A one-dimensional complex A₂BC with contact forces

The real line holds two bosons A of mass 1 and charge −1, one particle B of mass 3 and charge 1 and one particle C of mass 1 and charge 1. H = Σpᵢ²/2mᵢ + Σgᵢⱼδ(xᵢ − xⱼ) over six pairs (ħ = 1), with the charges' products g(AA) = 1, g(AB) = −1, g(AC) = −1 and g(BC) = 1. Is A₂BC stable, and where is the bottom E of its spectrum?

Decimal bounds, including those on the margin of stability, are rounded outwards (lower ones down, upper ones up). Percentages come from the printed bounds.

A pair of reduced mass μ has the cusp exp(−κ|x|), with κ = −μg: κ(AA) = −1 × 1/2 = −1/2, κ(AB) = 1 × 3/4 = 3/4, κ(AC) = 1 × 1/2 = 1/2 and κ(BC) = −1 × 3/4 = −3/4. So AB is bound at −½ × 3/4 × 1 = −3/8 and AC is bound at −½ × 1/2 × 1 = −1/4.

Hall–Post: the internal kinetic energy is the sum of the pairs' relative ones with weights (mᵢ + mⱼ)/6, and each weight divides that pair's energy. Dropping the AA and BC repulsion leaves E ≥ −2 × (3/8)/(2/3) − 2 × (1/4)/(1/3) = −21/8 = −2.6250.

Barta: E is at least the least Hψ/ψ of any positive ψ. The product ψ of the six cusps cancels every δ, and decays in each gap at the rate a = Σκ of the pairs spanning it. With vᵢ = −∂ᵢ ln ψ/mᵢ, the six orderings up to reflection have
ordering | a | v | Hψ/ψ = −Σ½mv²
AABC | 3/4, 5/2, 1/4 | −3/4, −7/4, 3/4, 1/4 | −9/32 − 49/32 − 27/32 − 1/32 = −43/16
AACB | 3/4, 5/2, 3/4 | −3/4, −7/4, 7/4, 1/4 | −9/32 − 49/32 − 49/32 − 3/32 = −55/16
ABAC | 3/4, 0, 1/4 | −3/4, 1/4, −1/4, 1/4 | −9/32 − 3/32 − 1/32 − 1/32 = −7/16
ABCA | 3/4, 0, 3/4 | −3/4, 1/4, −3/4, 3/4 | −9/32 − 3/32 − 9/32 − 9/32 = −15/16
ACAB | 3/4, 0, 3/4 | −3/4, 3/4, −3/4, 1/4 | −9/32 − 9/32 − 9/32 − 3/32 = −15/16
BAAC | 3/4, 0, 1/4 | −1/4, 3/4, −1/4, 1/4 | −3/32 − 9/32 − 1/32 − 1/32 = −7/16
The least value, in AACB, proves E ≥ −55/16 = −3.4375. The rate between AB and AC is 0, so ψ is not normalizable and is no trial state.

The v need not be a gradient. Squaring ∂ᵢ + mᵢvᵢ proves E ≥ −max Σ½mv² whenever the separation speeds of two neighbours, before and after their exchange, add up to at least −2g: −2 for AA, 2 for AB, 2 for AC and −2 for BC. The optimum rounds to this, with v reversed and negated in mirror images.
ordering | v | Σ½mv²
AABC | −0.16, −1.16, 0.45, 0 | 0.98935
AACB | 0, −1, 1, 0 | 1
ABAC | −1, −0.08, 0.31, 0.94 | 0.99945
ABCA | −0.88, 0.3, −0.68, 0.69 | 0.99145
ACAB | −0.99, −0.29, −0.29, 0.53 | 0.9955
BAAC | −0.42, 0.66, −0.34, 0.96 | 1.001
In ABCA, for instance, AB has 1.18 + 0.82 = 2 with BACA, BC has −0.98 − 0.98 = −1.96 with ACBA and CA has 1.37 + 0.63 = 2 with ABAC. Hence E ≥ −1.001.

For an upper bound, let the rate in a gap depend freely on the two groups that it separates: a = 0.82 for A–ABC, 1.1 for B–A₂C, 0.64 for C–A₂B, 2.1 for A₂–BC and 0.53 for AB–AC.
ordering | probability, rounded to sum to 1 | v | Σ½mv² | contacts Σga
AABC | 0.0720 | −0.82, −1.28, 73/150, 0.64 | 1.715 | 0.82 − 2.1 + 0.64 = −0.64
AACB | 0.0419 | −0.82, −1.28, 1, 11/30 | 1.857 | 0.82 − 2.1 + 1.1 = −0.18
ABAC | 0.2851 | −0.82, 29/300, −0.11, 0.64 | 0.5611 | −0.82 − 0.53 − 0.64 = −1.99
ABCA | 0.2225 | −0.82, 29/300, −0.29, 0.82 | 0.7285 | −0.82 + 0.53 − 0.82 = −1.11
ACAB | 0.1659 | −0.82, 0.29, −0.57, 11/30 | 0.7424 | −0.82 − 0.53 − 1.1 = −2.45
BAAC | 0.2126 | −11/30, 0.57, −0.11, 0.64 | 0.5750 | −1.1 + 0.53 − 0.64 = −1.21
The unrounded entries give E ≤ −0.7630, and sums of 3, 8 and 24 such functions, with identical particles told apart and then symmetrized, give −0.7809, −0.8014 and −0.8085 (1.0 s).

Against E ≤ −0.8085, relative gaps are 225% for Hall–Post, 325% for Barta and 23% for the unrounded v, whose bound is −0.9958 (70 ms). Dropping the AA repulsion lowers that to −1.275. Dropping the BC repulsion lowers that to −1.204. Uncertified, the optimum's multipliers (and the trial state) give probability 0.171 (0.275) to ABAC, 0.233 (0.198) to ABCA and 0.136 (0.181) to BAAC, the trial state's three likeliest orderings, while ⟨δ⟩ is 0.11 (0.21) for AA, 0.59 (0.59) for AB, 0.46 (0.42) for AC and under 0.01 (0.18) for BC.

The same bound on the fragments gives thresholds of −5/8 for AB + AC, at least −0.6014 for A + ABC, at least −0.5770 for C + A₂B, at least −0.4445 for B + A₂C and 0 for A₂ + BC. So A₂BC is stable, by at least 0.1835 and at most 0.3708, against AB + AC.